The 6gσ level of OH⁸⁺ at R = 5 bohr

An electron in ℝ³ has H = −½Δ − 8/r_A − 1/r_B in atomic units, with A and B fixed 5 apart. In ξ = (r_A+r_B)/5 and η = (r_B−r_A)/5, 6gσ has axial angular momentum m = 0, one node in ξ and 4 nodes in η. We enclose the 6gσ eigenvalue E.

Bounds are rounded outwards (lower ones down, upper ones up). Gaps and percentages come from the printed numbers, unless stated otherwise.

At R = 0 the level is the 6g state of charge 9, at −9/8. 2sσ, 3pσ, 4dσ, 5fσ and 6gσ never cross, so at large R they end at −8 (n = 2 on A), −32/9 (n = 3 on A), −2 (n = 4 on A), −32/25 (n = 5 on A) and −8/9 (n = 6 on A), 6gσ with parabolic numbers n₁ = 1, n₂ = 4.

With E = −(2/25)p², 2r_Ar_B(H−E) splits into
X = −∂(ξ²−1)∂ + p²(ξ²−1) − 45ξ on ξ > 1 and Y = −∂(1−η²)∂ + p²(1−η²) − 35η on |η| < 1.
Let α be X's second eigenvalue, and β Y's fifth. Both grow with p, and they cancel at the p of 6gσ. So any p and λ with α ≥ λ ≥ −β prove E ≥ −(2/25)p², and the reverse inequalities prove the reverse.

For a lower bound take p = 3.94 and λ = −35.2, and put ν = 45/2p = 1125/197 and x = 7.88(ξ−1). Expand in Laguerre functions, f = e^(−x/2) Σ cₖLₖ(x). X is the diagonal 15.76(k+1/2) − ν(ν−1) − 45, plus D†D with D = x d/dx + x/2 − 928/197. D†D is a sum of squares that link neighbouring k. Dropping the squares that reach k ≥ 4 can only lower X + 35.2. It leaves a diagonal tail ≥ 34.2 and this form, exact in the proof and rounded here:
−28.82c₀² − 13.06c₁² + 2.699c₂² + 18.46c₃² + (4.711c₀ + c₁)² + (3.711c₁ + 2c₂)² + (2.711c₂ + 3c₃)².
Gaussian elimination, here and below on the exact form, gives the pivots −6.63 (c₀), 5.05 (c₁), 3.15 (c₂), 6.47 (c₃). Each negative one counts an eigenvalue under λ, and with one negative pivot, α ≥ −35.2.

On series Σ (2l+1)uₗPₗ(η) of Legendre polynomials, Y − 35.2 has the form Σ [(2l+1)(l²+l−70.2)uₗ² + 35(l+1)(uₗ−uₗ₊₁)² + 15.5236(l+1)(l+2)(uₗ−uₗ₊₂)²/(2l+3)]. Dropping the squares that reach l ≥ 10 leaves a tail ≥ 39.8 and this symmetric 10×10 band matrix:
l | diagonal | to l+1 | to l+2 | pivot
0 | −24.85 | −35 | −10.35 | −24.9
1 | −80.97 | −70 | −18.63 | −31.7
2 | −109.0 | −105 | −26.61 | −7.76
3 | −109.3 | −140 | −34.50 | 578
4 | −67.85 | −175 | −42.34 | 3.10
5 | 27.45 | −210 | −50.15 | −9141
6 | 188.7 | −245 | −57.95 | 301
7 | 427.9 | −280 | −65.75 | 251
8 | 683.6 | −315 | – | 252
9 | 756.9 | – | – | 104
With 4 negative pivots, β ≥ 35.2 and E ≥ −(2/25)(3.94)² ≥ −1.242.

For an upper bound keep every square, but set the coefficients with k ≥ 4 or l ≥ 10 to zero, which can only raise α and β. At p = 3.89, λ = −35.5 and ν = 2250/389, X + 35.5 gives
−29.39c₀² − 13.83c₁² + 1.729c₂² + 17.29c₃² + (4.784c₀ + c₁)² + (3.784c₁ + 2c₂)² + (2.784c₂ + 3c₃)² + (1.784c₃)²,
with pivots −6.50 (c₀), 5.01 (c₁), 2.04 (c₂), −4.73 (c₃), so α < −35.5. Y − 35.5 gives Σ [(2l+1)(l²+l−70.5)uₗ² + 35(l+1)(uₗ−uₗ₊₁)² + 15.1321(l+1)(l+2)(uₗ−uₗ₊₂)²/(2l+3)]:
l | diagonal | to l+1 | to l+2 | pivot
0 | −25.41 | −35 | −10.09 | −25.4
1 | −82.34 | −70 | −18.16 | −34.1
2 | −111.5 | −105 | −25.94 | −15.3
3 | −112.7 | −140 | −33.63 | 267
4 | −72.29 | −175 | −41.27 | −28.7
5 | 22.02 | −210 | −48.89 | 1103
6 | 182.3 | −245 | −56.49 | 240
7 | 420.5 | −280 | −64.09 | 172
8 | 748.7 | −315 | – | 74.0
9 | 1179 | – | – | −1470
With 5 negative pivots, β < 35.5 and E < −1.210.

Keeping N Laguerre and L Legendre terms, and tuning p, gives these bounds on E. The spreads are the distances between the two bounds on α, and on β, at the true p.
N | L | α spread | β spread | lower | upper | gap/(−E) | time
0 | 0 | – | – | −8.69 | none | – | 5 ms
3 | 6 | 2 | 19 | −2.28 | −0.99 | 106% | 8 ms
3 | 8 | 2 | 2 | −1.32 | −1.16 | 13% | 8 ms
4 | 10 | 0.06 | 0.3 | −1.232 | −1.218 | 1.1% | 7 ms
5 | 12 | 0.0002 | 0.004 | −1.22049 | −1.22032 | 0.014% | 8 ms
5 | 14 | 0.0002 | 2×10⁻⁵ | −1.2203524 | −1.2203430 | 0.00077% | 8 ms
6 | 14 | 6×10⁻⁸ | 2×10⁻⁵ | −1.22034661 | −1.22034598 | 5.2×10⁻⁵% | 9 ms
6 | 16 | 6×10⁻⁸ | 3×10⁻⁸ | −1.2203460247 | −1.2203460214 | 2.7×10⁻⁷% | 8 ms
The first row, with no squares, solves 6p + 22.5/p − 506.25/p² = 60. With long cuts but one whole group of squares omitted, the bound is −3.46 without 35(1−η) (184% too low), −1.74 without p²(1−η²) (43% too low) and −1.64 without D†D (34% too low).

Uncertified, the eigenfunctions of X and Y for 6gσ have ⟨ξ⟩ = 1.512, ⟨ξ²⟩ = 2.521, ⟨η⟩ = −0.422 and ⟨η²⟩ = 0.531. So ⟨1/r_A⟩ = (2/5)(1.512 − 0.422)/(2.521 − 0.531) = 0.219, ⟨1/r_B⟩ = (2/5)(1.512 + 0.422)/(2.521 − 0.531) = 0.389. Their unrounded values give ⟨−½Δ⟩ = 0.920 and, by the virial theorem, dE/dR = 0.060.

Stretching OH⁸⁺ in 6gσ, cuts that reach a gap of 0.01% before rounding give:
R | p | N | L | E
2.5 | 1.9 | 6 | 10 | [−1.2127, −1.2125]
5 | 3.9 | 5 | 13 | [−1.2204, −1.2203]
8 | 5.9 | 5 | 15 | [−1.0732, −1.0731]
12 | 8.5 | 5 | 18 | [−0.99776, −0.99772]
20 | 14 | 4 | 22 | [−0.94794, −0.94784]
40 | 27 | 4 | 31 | [−0.91610, −0.91606]
At R = 5 the level is below both its limits, so neither −9/8 nor −8/9 bounds it from below.